Bounds from closed walks for the attractive Hubbard model on the square-octagon lattice at n = 1

Spin-½ electrons move on an infinite two-dimensional lattice with sites A, B, C and D in each cell. Each cell's bonds, with the far end's cell offset in brackets, are of two types:
  α (in squares): A–B, A–D, B–C, C–D, with t = 1
  β (between squares): A–C(1,0), B–D(0,1), with t = 0.5
Each site has three bonds.

  H = −Σ_bonds t T_ij + Σ_sites U d_i,

with T_ij = Σ_σ (c†_iσ c_jσ + h.c.), n_i = n_i↑ + n_i↓ and d_i = n_i↑ n_i↓. Here U = −3. There is n = 1 electron per site, and e is the ground-state energy per site. What do closed walks prove about e and ⟨d⟩?

Bounds are rounded outwards (lower ones down, upper ones up). Gaps come from the printed bounds, as does the percentage after “at least”, which is rounded down.

The Langer–Mattis bound. The lattice is bipartite, so averaging over particle–hole conjugation makes every ⟨n_iσ⟩ = ½. Then b_iσ = (2n_i,−σ − 1)c_iσ has {b, b†} = 1 and ⟨{c, b†}⟩ = 0, so c and b obey Pauli's principle as two orbitals would. Since d = (c†b + b†c)/4 + n_σ/2, H is quadratic in them apart from U/4 per site, and a level ε of the hopping matrix gives the block [[ε, −0.375], [−0.375, 0]] for each spin. Filling the negative levels gives
  e ≥ −0.75 − avg √(ε² + 0.5625),
where avg is the mean over that matrix's spectrum. The Fermi sea in a staggered potential ±Δ, averaged over its sign, has ⟨d_i⟩ = ¼ + m_i², m_i being its staggered shift of ⟨n_i↑⟩. With |U|m² ≥ 2Δm − Δ²/|U|,
  e ≤ −0.75 + Δ²/3 − avg √(ε² + Δ²).

At wave vector k the levels solve ε⁴ − 4.5ε² + (2 cos k₁ + 2 cos k₂)ε + 0.0625 − 0.5 cos(k₁ + k₂) − 0.5 cos(k₁ − k₂) = 0. Let w count the walks of j steps to each site, weighted by the product of their t. Then Σw², averaged over the start, is M_2j = avg ε^2j.
  From A (and likewise B, C and D), by j:
    1: 1 on B, D; 0.5 on C(1,0). Σw² = 2.25.
    2: 2.25 on A; 2 on C; 0.5 on B(0,−1), D(0,1), B(1,0), D(1,0). Σw² = 10.0625.
    3: 4.5 on B, D; 2.125 on C(1,0); 1 on A(−1,0), A(1,0); 0.5 on A(0,−1), C(0,−1), A(0,1), C(0,1); 0.25 on B(1,−1), D(1,1). Σw² = 48.140625.
    4: 10.0625 on A; 9.5 on C; 3.25 on B(0,−1), D(0,1), B(1,0), D(1,0); 1 on B(−1,0), D(−1,0), D(0,−1), B(0,1); 0.5 on C(1,−1), C(1,1), C(2,0); 0.25 on A(−1,−1), A(−1,1), A(1,−1), A(1,1). Σw² = 61121/256.
Carried on to j = 6, this gives M_2 = 2.25, M_4 = 10.0625, M_6 = 48.140625, M_8 = 61121/256, M_10 ≈ 1219.4 and M_12 ≈ 6383.0. Numbers marked ≈ are rounded from exact fractions, which the later steps use.

In x = ε², the square root has negative even derivatives and positive odd ones. So Gauss's quadrature overestimates its mean, and Radau's, with an extra node at x = 0, underestimates it.
  One Gauss node, at M_2: e ≥ −0.75 − √(2.25 + 0.5625) ≥ −2.4271.
  One Radau node, at M_4/M_2 = 161/36 with weight M_2²/M_4 = 81/161, and Δ = 1.1: −0.75 + 121/300 − (80/161) × 1.1 − (81/161)√(161/36 + 1.21) gives e ≤ −2.0925.
More nodes are zeros of the orthogonal polynomials P_(j+1) = εP_j − a_j P_(j−1), with a_j = 2.25, 20/9, 113/180, 1341/565, 127105/67348, ≈0.70117. An equation with ≈ has rounded coefficients, and the nodes solve the exact one. Each sum is of weight × square root, and its bound is certified from unrounded values.
  Gauss, to M_6: 80x² − 408x + 113 = 0 at 0.29390 and 4.80610; 0.56649 × 0.92542 + 0.43351 × 2.31702 ≈ 1.52869, so e ≥ −2.2787.
  Radau, to M_8, Δ = 1.07: 1808x² − 13512x + 21745 = 0 at 2.34532 and 5.12813; 0.43854 × 1.07000 + 0.22612 × 1.86821 + 0.33534 × 2.50460 ≈ 1.73157, so e ≤ −2.0999.
  Gauss, to M_10: 9536x³ − 89264x² + 206476x − 25421 = 0 at 0.13036, 3.69270 and 5.53768; 0.50580 × 0.83238 + 0.29954 × 2.06281 + 0.19466 × 2.46985 ≈ 1.51969, so e ≥ −2.2697.
  Radau, to M_12, Δ = 1.06: x³ − 10.062x² + 26.892x − 11.099 ≈ 0 at 0.50245, 3.90993 and 5.64953; 0.33321 × 1.06000 + 0.18717 × 1.27517 + 0.31828 × 2.24355 + 0.16134 × 2.60252 ≈ 1.72584, so e ≤ −2.1013.
Walks of 16 steps give −2.2693 ≤ e ≤ −2.1014, and of 24 or 32 steps give −2.2691 ≤ e ≤ −2.1014, in <0.1 s. By Radau's rule the lower formula is at most −2.2690.

Anderson's bound instead spreads one cell of H − μN over equivalent terms of an operator h on the sites A00 B00 C00 D00 D01 C10, numbered from 1, and takes its lowest level over all particle numbers. Sites are named by position, so B10 is site B of cell (1,0). The best weights, at μ = −1.49, round to
  h = −1.36 T_12 − 2.03(T_14 + T_23)/2 − 0.61 T_34 − (T_16 + T_25)/2 − 9.35(d_1 + d_2)/2 − 3.45(d_3 + d_4)/2 + 0.8(d_5 + d_6)/2 + 4.66(n_1 + n_2)/2 + 1.71(n_3 + n_4)/2 − 0.41(n_5 + n_6)/2.
With 0, 1, 2, … electrons the lowest levels are about 0.00, −0.68, −2.36, −2.68, −2.95, −3.058, −3.088, −3.071, −2.98, −2.72, −2.41, −0.74, −0.08. The proved minimum gives e ≥ [−3.0881 − 1.49 × 4]/4 ≥ −2.2621. A separate certificate, not shown, has less rounded coefficients, and its own minimum over all particle numbers gives −2.2620.
Below, U varies, and the best bounds' gap is relative to U/2 minus the upper bound.
U | Langer–Mattis | cluster | upper bound | gap
−0.75 | −1.4221 | −1.5509 | −1.3839 | 3.8%
−1.5 | −1.6849 | −1.7679 | −1.5916 | 11%
−3 | −2.2691 | −2.2620 | −2.1014 | 27%
−6 | −3.5538 | −3.4706 | −3.3526 | 33%
−12 | −6.3378 | −6.2572 | −6.1846 | 39%
The cluster is better at U = −3, −6 and −12. At large |U| the two formulas tend to U/2 − 4.5/|U| and U/2 − 2.25/|U|.

At U = −3, a matrix-product state of bond dimension 120 on independent strips improves the upper bound to −2.1393, so at least 22% of the gap between the two 32-step bounds lies on the upper side. Thus −2.2620 ≤ e ≤ −2.1393. The lower bound comes from the separate certificate for the cluster. Since e is concave in U with slope ⟨d⟩, the chord to U = −0.75 gives ⟨d⟩ ≥ (−1.4221 + 2.1393)/2.25 ≥ 0.318, and that to U = −6 gives ⟨d⟩ ≤ (−2.1393 + 3.4706)/3 ≤ 0.444. Uncertified, the lower formula's slope is 0.407, and the best trial state has 0.399.